Cutting a C₁₂H₁₂ hydrocarbon with one square into fragments: lower bounds in the Hubbard model

The molecule is C₁₂H₁₂, with the SMILES C=CC=CC=CC1=CC(=C)C1=C. Its 12 carbons, numbered in that order, have one π orbital each, and the 12 bonds are 1–2–…–10, 11–12, 7–11 and 9–11. The Hamiltonian is H = −t Σ hᵢⱼ + U Σ nᵢ↑nᵢ↓, where hᵢⱼ = Σσ (c†ᵢσ cⱼσ + h.c.) hops along a bond. Here t = 1 and U = 6, so energies are in units of t.

We bound E₀, the lowest energy of this finite lattice model with 12 π electrons, using interacting pieces of at most six atoms.

Bounds are rounded outwards (lower ones down, upper ones up, after a tiny safety margin that can shift even round values). Gaps and percentages come from the printed numbers.

From above, the best determinant found, which breaks spin symmetry with |n↑ − n↓| up to 0.95, gives −3.831 and a Lanczos vector of spin 0 over 853,776 determinants gives E₀ ≤ −4.962, with a hopping energy of −9.01. For a lower bound, put xᵢ = nᵢ − 1 and qᵢ = xᵢ²/2. Since Σxᵢ = 0, the on-site terms equal 6Σqᵢ. If H is cut into pieces, E₀ is at least the sum of their lowest eigenvalues, each taken over all electron numbers N and spins S (Anderson's bound).

Start with the stars (an atom and its neighbours). A piece that lies inside a larger one is dropped. Each term is shared equally among those of the nine pieces that contain it. Like pieces share a row.

piece | how many | N, S | energy ≥
−h₁₂ − (1/2)h₂₃ + 6q₁ + 3q₂ + 2q₃ | 1 | 3, 1/2 | −0.8765
−(1/2)(h₂₃ + h₃₄) + 3q₂ + 2(q₃ + q₄) | 1 | 3, 1/2 | −0.5712
−(1/2)(h₃₄ + h₄₅) + 2(q₃ + q₄ + q₅) | 2 | 3, 1/2 | −0.6181
−(1/2)(h₅₆ + h₆₇) + 2(q₅ + q₆) + (3/2)q₇ | 2 | 3, 1/2 | −0.6500
−(1/2)(h₆₇ + h₇₈ + h₇,₁₁) + 2(q₆ + q₈ + q₁₁) + (3/2)q₇ | 1 | 4, 1 | −0.8773
−(1/2)(h₇,₁₁ + h₉,₁₁) − h₁₁,₁₂ + (3/2)q₇ + 2(q₉ + q₁₁) + 6q₁₂ | 1 | 4, 1 | −1.1307
−(1/2)(h₈₉ + h₉,₁₁) − h₉,₁₀ + 2(q₈ + q₉ + q₁₁) + 6q₁₀ | 1 | 4, 1 | −1.1116

So E₀ ≥ −0.8765 − 0.5712 − 2×0.6181 − 2×0.6500 − 0.8773 − 1.1307 − 1.1116 = −7.1035. The pieces' ground states disagree: ⟨h₈₉⟩ is 0.68 in {8, 9, 10, 11} but 1.00 in {7, 8, 9} (the trial state has 0.57), and ⟨q₇⟩ is 0.042 in {7, 9, 11, 12} but 0.134 in {6, 7, 8, 11} (the trial state has 0.071). Moving a little of a term to the piece where it contributes the higher energy raises the sum.

The next table tunes the shares, then adds a free-electron piece that spans the whole graph (its minimum is −Σ|one-electron levels|), and then lets overlapping pieces trade terms Sᵢ·Sⱼ, xᵢxⱼ and longer hops that cancel in the sum. A linking piece is a bond that those rings miss, with its neighbours if that makes at most six.

pieces | how many | atoms in each | equal | tuned | free piece | trades | gap/hopping energy | seconds
bonds | 12 | 2 | −12.215 | −12.001 | −10.165 | −10.165 | 58% | 2.5
stars | 9 | 3–4 | −7.104 | −5.869 | −5.869 | −5.814 | 9.5% | 3.9
connected triples | 15 | 3 | −7.803 | −6.793 | −6.757 | −6.683 | 19% | 5.8
squares with linking pieces | 8 | 4–5 | −6.936 | −5.549 | −5.549 | −5.481 | 5.8% | 8.2
connected sets of four | 18 | 4 | −7.375 | −5.621 | −5.621 | −5.511 | 6.1% | 21
bonds with all their neighbours | 7 | 4–6 | −6.437 | −5.356 | −5.356 | −5.294 | 3.7% | 30

For the bonds with all their neighbours, the three steps remove 73%, 0% and 4% of the equal shares' gap.

Here is a whole certificate on the bonds with all their neighbours, with the shares from the column “tuned” rounded. A piece's slack is its mean in the trial state less its bound.

piece | copies | N, S | energy ≥ | slack
−(h₁₂ + h₂₃) − 0.41h₃₄ + 6(q₁ + q₂) + 5.01q₃ − 0.3q₄ | 1 | 4, 0 | −1.159 | 0.041
0.02q₃ + 0.03q₄ | 1 | 2, 0 or 2, 1 | −0.001 | 0.004
−0.59h₃₄ − 0.8h₄₅ − 0.28h₅₆ + 0.97q₃ + 5.9q₄ + 3.54q₅ − 0.2q₆ | 1 | 4, 0 | −0.811 | 0.104
−0.2h₄₅ − 0.41h₅₆ − 0.17h₆₇ + 0.37q₄ + 2.17q₅ + 2.38q₆ − 0.09q₇ | 1 | 3, 1/2 or 5, 1/2 | −0.379 | 0.055
−0.31h₅₆ − 0.5h₆₇ − 0.22h₇₈ − 0.15h₇,₁₁ + 0.29q₅ + 3.35q₆ + 2.51q₇ + 0.4q₈ − 0.02q₁₁ | 1 | 5, 1/2 | −0.525 | 0.086
−0.33h₆₇ − 0.48h₇₈ − 0.51h₇,₁₁ − 0.13h₈₉ − 0.19h₉,₁₁ − 0.41h₁₁,₁₂ + 0.47q₆ + 3.87q₇ + 1.86q₈ − 0.1q₉ + 2.39q₁₁ + 2.54q₁₂ | 1 | 6, 0 | −0.845 | 0.076
−0.3h₇₈ − 0.34h₇,₁₁ − 0.87h₈₉ − h₉,₁₀ − 0.81h₉,₁₁ − 0.59h₁₁,₁₂ − 0.29q₇ + 3.74q₈ + 6.1q₉ + 6q₁₀ + 3.63q₁₁ + 3.46q₁₂ | 1 | 5, 1/2 or 7, 1/2 | −1.647 | 0.038

So E₀ ≥ −1.159 − 0.001 − 0.811 − 0.379 − 0.525 − 0.845 − 1.647 = −5.367. The slacks add up to 0.404, which is this certificate's gap up to rounding, and 26% of that lies in the piece on {3, 4, 5, 6}. The best entry in the table of all the cuts gives −5.294 ≤ E₀ ≤ −4.962.